Is there a gap in a qutrit chain with the move 02 ↔ 11 ↔ 20?

Each site of an infinite chain has the states |0⟩, |1⟩, |2⟩, and H = Σhᵢ, where hᵢ acts on 2 consecutive sites as P₁ + P₂, with orthogonal projectors on
P₁: 2|02⟩ − |11⟩ − |20⟩
P₂: the span of |01⟩, |12⟩, |21⟩
Bound Δ, the infimum of the positive spectrum over all finite defects and domain walls between zero-energy states.

All bounds are rounded outwards (lower ones down, upper ones up). The percentage width comes from the printed bounds, as does the percentage after “at least”, which is rounded down.

The moves conserve the count N(1) + 2N(2). Up to period 3, the repeating patterns on which no term acts are 0 and 2.

Upper bounds. H maps a finite defect in such patterns only to other shapes and positions of it, and any positive level among these is at least Δ (z is the Bloch phase per step, tried at ±1). A search of hundreds of defects for low levels gave these examples:
- …000 1 000… cannot move. On it H = 1.
- …222 0 222… and …222 11 222… form a closed class, which travels in steps of 1. On it 6H = [[5−2z−2z⁻¹,1−2z⁻¹], [1−2z,13]]. At z = 1 the lowest level is (7 − √37)/6 ≤ 0.1529.
- …000 2 000… and …000 11 000… form a closed class, which travels in steps of 1. On it 6H = [[5−2z−2z⁻¹,−2+z⁻¹], [−2+z,7]]. At z = 1 the lowest level is (4 − √10)/6 ≤ 0.139621.

On 3 sites, h₁+h₂ splits the strings on which it acts into connected classes:
001 (and 5 more with this spectrum): 1
002 011 020 110 200: [[4,−2,−2,0,0], [−2,7,1,0,0], [−2,1,5,−2,−2], [0,0,−2,1,1], [0,0,−2,1,1]]/6, characteristic polynomial x²(x − 1)(18x² − 36x + 13), eigenvalues 0 (×2), (6 − √10)/6, 1, (6 + √10)/6
012 (and 2 more with this spectrum): 2
021 102 111 120 201: [[10,0,−2,0,−2], [0,4,−2,−2,0], [−2,−2,2,1,1], [0,−2,1,7,0], [−2,0,1,0,7]]/6, characteristic polynomial (x − 1)(36x⁴ − 144x³ + 179x² − 70x + 4), eigenvalues 0.0685, 0.600, 1, 1.40, …
022 112 202 211 220: [[4,−2,−2,0,0], [−2,7,1,0,0], [−2,1,5,−2,−2], [0,0,−2,7,1], [0,0,−2,1,1]]/6, characteristic polynomial x(6x² − 10x + 3)(6x² − 14x + 7), eigenvalues 0, (5 − √7)/6, (7 − √7)/6, (5 + √7)/6, (7 + √7)/6

A short certificate, checked exactly, is M = 0.17{h₁,h₂} + 0.42{h₂,h₃} + 0.41{h₃,h₄} + 0.6{h₁,h₃} + 0.4{h₂,h₄} + {h₁,h₄} + ΣᵢΣ_P aᵢ(P) Pᵢ ≥ 0, where h = ΣP:
projector | a₁, a₂, a₃, a₄ | 1 − Σa
P₁ | 0.12, 0.25, 0.35, 0.21 | 0.07
P₂ | 0.06, 0.39, 0.42, 0.06 | 0.07
The anticommutators have total weight 1 at each distance up to 3, as in H², and farther terms commute and have products ≥ 0. So the translates of M add up to at most H² − 0.07H, and Δ ≥ 0.07.

Lower bounds. Let εₘ be the least nonzero level of m consecutive terms with open ends. Terms more than 1 apart commute, so their products are ≥ 0, and ‖h‖ ≤ 1. Squaring the block and adding its translates, as Knabe did, then gives Δ ≥ (mεₘ − 1)/(m − 1), which no length below makes positive. More flexibly, a semidefinite program makes Σᵢⱼhᵢhⱼ/(m − |i − j|) − γΣhᵢ/m + Y⊗1 − 1⊗Y ≥ 0 on the block, where Y acts on the excited states of m − 1 terms, within each class of strings that they connect. Over all translates Y cancels and only distant products are missing, so H² ≥ γH and Δ ≥ γ.
m | largest matrix | εₘ ≥ | in the class of | unknowns in Y | γ | seconds
2 | 5 | 0.0684 | 021 | 4 | fails (≈ −0.45) | 0.02
3 | 15 | 0.0641 | 0210 | 40 | 0.1385 | 0.1
4 | 29 | 0.0627 | 02100 | 274 | 0.139620 | 0.4
5 | 87 | 0.0623 | 021000 | – | not run | 0.1
6 | 181 | 0.0621 | 0210000 | – | not run | 0.3

What mattered at m = 4. Each version of that inequality is limited by a worst block state (uncertified), whose products at distance 0, 1, … add up to about the best γ, in units of its energy. With Y = 0 it has 49, 50, 1, <1% of its energy on successive terms, whereas Y forces equal shares.
version | % of its energy in the leading parts of h | products by distance | γ
Y = 0 | P₁: 53, P₂: 47 | 1.000, −1.250, ≈0, ≈0 | none
no products beyond distance 1 | P₁: 75, P₂: 25 | 1.000, −1.000 | none
full | P₁: 82, P₂: 18 | 1.000, −0.860, ≈0, ≈0 | 0.139620

So 0.139620 ≤ Δ ≤ 0.139621, a width of under 0.001% of the upper bound. The level ε₆ ≤ 0.0622, with 48, 50, 2, <1, <1, ≈0% of its energy on successive terms, lies at least 55% below Δ: the ends put it inside the bulk gap.